Which solvable potential comes closest to a hybrid string potential for bottom–charm mesons?

In the continuum in three dimensions, H = −0.4∇² + V(r), in GeV and GeV⁻¹, for a reduced mass of 1.25, with V(r) = √(1.25 + 0.04r²) + 0.05/r. With n radial nodes, bound the levels (n = 2, ℓ = 1), (n = 0, ℓ = 4), (n = 0, ℓ = 6) and (n = 2, ℓ = 3) by pointwise comparison with solvable potentials. Errors, in brackets, are relative to the kinetic energy.

Bounds are rounded outwards (lower ones down, upper ones up). Errors and the gap come from the printed numbers.

Let U be V plus the centrifugal term. If U − W ≥ c everywhere, min–max puts each level above c plus W's level, and U − W ≤ c puts it below. Each c is proved in interval arithmetic, for rounded parameters. Only some of the forms tried are listed. On each side the last is the best, leaving aside any that barely improves on a simpler one. Errors are measured from the middle of the node count's interval.

For n = 2, ℓ = 1, U = √(1.25 + 0.04r²) + 0.05/r + 0.8/r², and a validated node count gives 2.08963 < E < 2.08964, with a kinetic energy near 0.425.
- The Pöschl–Teller form, W = 0.4[α²s(s − 1)/sinh²(αr) − α²b(b + 1) sech²(αr)], has the level 0.4[−α²(b − s − 2n)²] if b > s + 2n. With α = 0.072, s = 2 and b = 37.5: W = 0.0041472/sinh²(0.072r) − 2.99376 sech²(0.072r) and U − W ≥ 4.14445, tightest at r ≈ 8.2. Adding 0.4[−(0.072·31.5)²] ≈ −2.05753 gives E ≥ 2.0869 (0.64%).
- The pseudoharmonic form, W = 0.4[s(s − 1)/r² + b²r²], has the level 0.4[b(4n + 2s + 1)]. With s = 2.01 and b = 0.173: W = 0.81204/r² + 0.0119716r² and U − W ≤ 1.2173, tightest at r ≈ 6.1. Adding 0.4[0.173·13.02] ≈ 0.9010 gives E ≤ 2.119 (6.9%).
The gap is 7.6%. This is how far the two best curves lie from U:
r | 1.1 | 2.1 | 6.7 | 8.2 | 9.6
probability inside r | 2% | 15% | 50% | 85% | 98%
Pöschl–Teller, below | 0.0169 | 0.0014 | 0.0020 | 0.00001 | 0.0043
pseudoharmonic, above | 0.0568 | 0.0547 | 0.0023 | 0.0315 | 0.0937

For n = 0, ℓ = 4, U = √(1.25 + 0.04r²) + 0.05/r + 8/r², and a validated node count gives 1.969109 < E < 1.969110, with a kinetic energy near 0.383.
- The Coulomb form, W = 0.4[s(s − 1)/r² − b/r], has the level 0.4[−b²/(2n + 2s)²]. With s = 5 and b = 9.51: W = 8/r² − 3.804/r and U − W ≥ 2.2678, tightest at r ≈ 5.3. Adding 0.4[−(9.51/10)²] ≈ −0.3618 gives E ≥ 1.906 (16%).
- Pöschl–Teller, with α = 0.074, s = 4.97 and b = 35.4: W = 0.04321856336/sinh²(0.074r) − 2.822461824 sech²(0.074r) and U − W ≥ 3.997023, tightest at r ≈ 4.3 and 6.4. Adding 0.4[−(0.074·30.43)²] ≈ −2.028277 gives E ≥ 1.96874 (0.096%).
- Pseudoharmonic, with s = 5.01 and b = 0.177: W = 8.03604/r² + 0.0125316r² and U − W ≤ 1.19732, tightest at r ≈ 5.6. Adding 0.4[0.177·11.02] ≈ 0.78022 gives E ≤ 1.9776 (2.2%).
- The trigonometric Rosen–Morse form, W = 0.4[s(s − 1)α²/sin²(αr) − bα cot(αr)], has the level 0.4[−b²/(2n + 2s)² + α²(n + s)²] inside a wall at π/α. With α = 0.2, s = 6.45 and b = 9.22: W = 0.56244/sin²(0.2r) − 0.7376 cot(0.2r) and U − W ≤ 1.51073, tightest at r ≈ 4.1 and 6.6. Adding 0.4[1.29² − (9.22/12.9)²] ≈ 0.46131 gives E ≤ 1.9721 (0.78%).

For n = 0, ℓ = 6, U = √(1.25 + 0.04r²) + 0.05/r + 16.8/r², and a validated node count gives 2.244151 < E < 2.244152, with a kinetic energy near 0.500.
- Coulomb, with s = 7 and b = 15.3: W = 16.8/r² − 6.12/r and U − W ≥ 2.6635, tightest at r ≈ 6.4. Adding 0.4[−(15.3/14)²] ≈ −0.4777 gives E ≥ 2.185 (12%).
- Pöschl–Teller, with α = 0.066, s = 6.92 and b = 43: W = 0.07137985536/sinh²(0.066r) − 3.2966208 sech²(0.066r) and U − W ≥ 4.511981, tightest at r ≈ 5.0 and 8.0. Adding 0.4[−(0.066·36.08)²] ≈ −2.268198 gives E ≥ 2.24378 (0.074%).
- Pseudoharmonic, with s = 7.01 and b = 0.169: W = 16.85204/r² + 0.0114244r² and U − W ≤ 1.23863, tightest at r ≈ 6.7. Adding 0.4[0.169·15.02] ≈ 1.01535 gives E ≤ 2.2540 (2.0%).
- Trigonometric Rosen–Morse, with α = 0.16, s = 9.1 and b = 15.9: W = 0.7547904/sin²(0.16r) − 1.0176 cot(0.16r) and U − W ≤ 1.70375, tightest at r ≈ 5.2. Adding 0.4[1.456² − (15.9/18.2)²] ≈ 0.54269 gives E ≤ 2.2465 (0.47%).

For n = 2, ℓ = 3, U = √(1.25 + 0.04r²) + 0.05/r + 4.8/r², and a validated node count gives 2.34947 < E < 2.34948, with a kinetic energy near 0.534.
- Coulomb, with s = 4 and b = 12.3: W = 4.8/r² − 4.92/r and U − W ≥ 2.4678, tightest at r ≈ 5.9. Adding 0.4[−(12.3/12)²] ≈ −0.4203 gives E ≥ 2.047 (57%).
- Pöschl–Teller, with α = 0.068, s = 3.97 and b = 41.3: W = 0.02180844864/sinh²(0.068r) − 3.231232704 sech²(0.068r) and U − W ≥ 4.40185, tightest at r ≈ 8.8. Adding 0.4[−(0.068·33.33)²] ≈ −2.05470 gives E ≥ 2.3471 (0.44%).
- Pseudoharmonic, with s = 4.01 and b = 0.165: W = 4.82804/r² + 0.01089r² and U − W ≤ 1.265, tightest at r ≈ 7.2. Adding 0.4[0.165·17.02] ≈ 1.1233 gives E ≤ 2.389 (7.4%).
- Trigonometric Rosen–Morse, with α = 0.19, s = 5.57 and b = 9.7: W = 0.367568756/sin²(0.19r) − 0.7372 cot(0.19r) and U − W ≤ 1.7068, tightest at r ≈ 3.0 and 8.7. Adding 0.4[1.4383² − (9.7/15.14)²] ≈ 0.6633 gives E ≤ 2.371 (4.0%).

By these comparisons, the step from (n = 0, ℓ = 4) up to (n = 2, ℓ = 1) is between 0.114 and 0.151, which proves their order.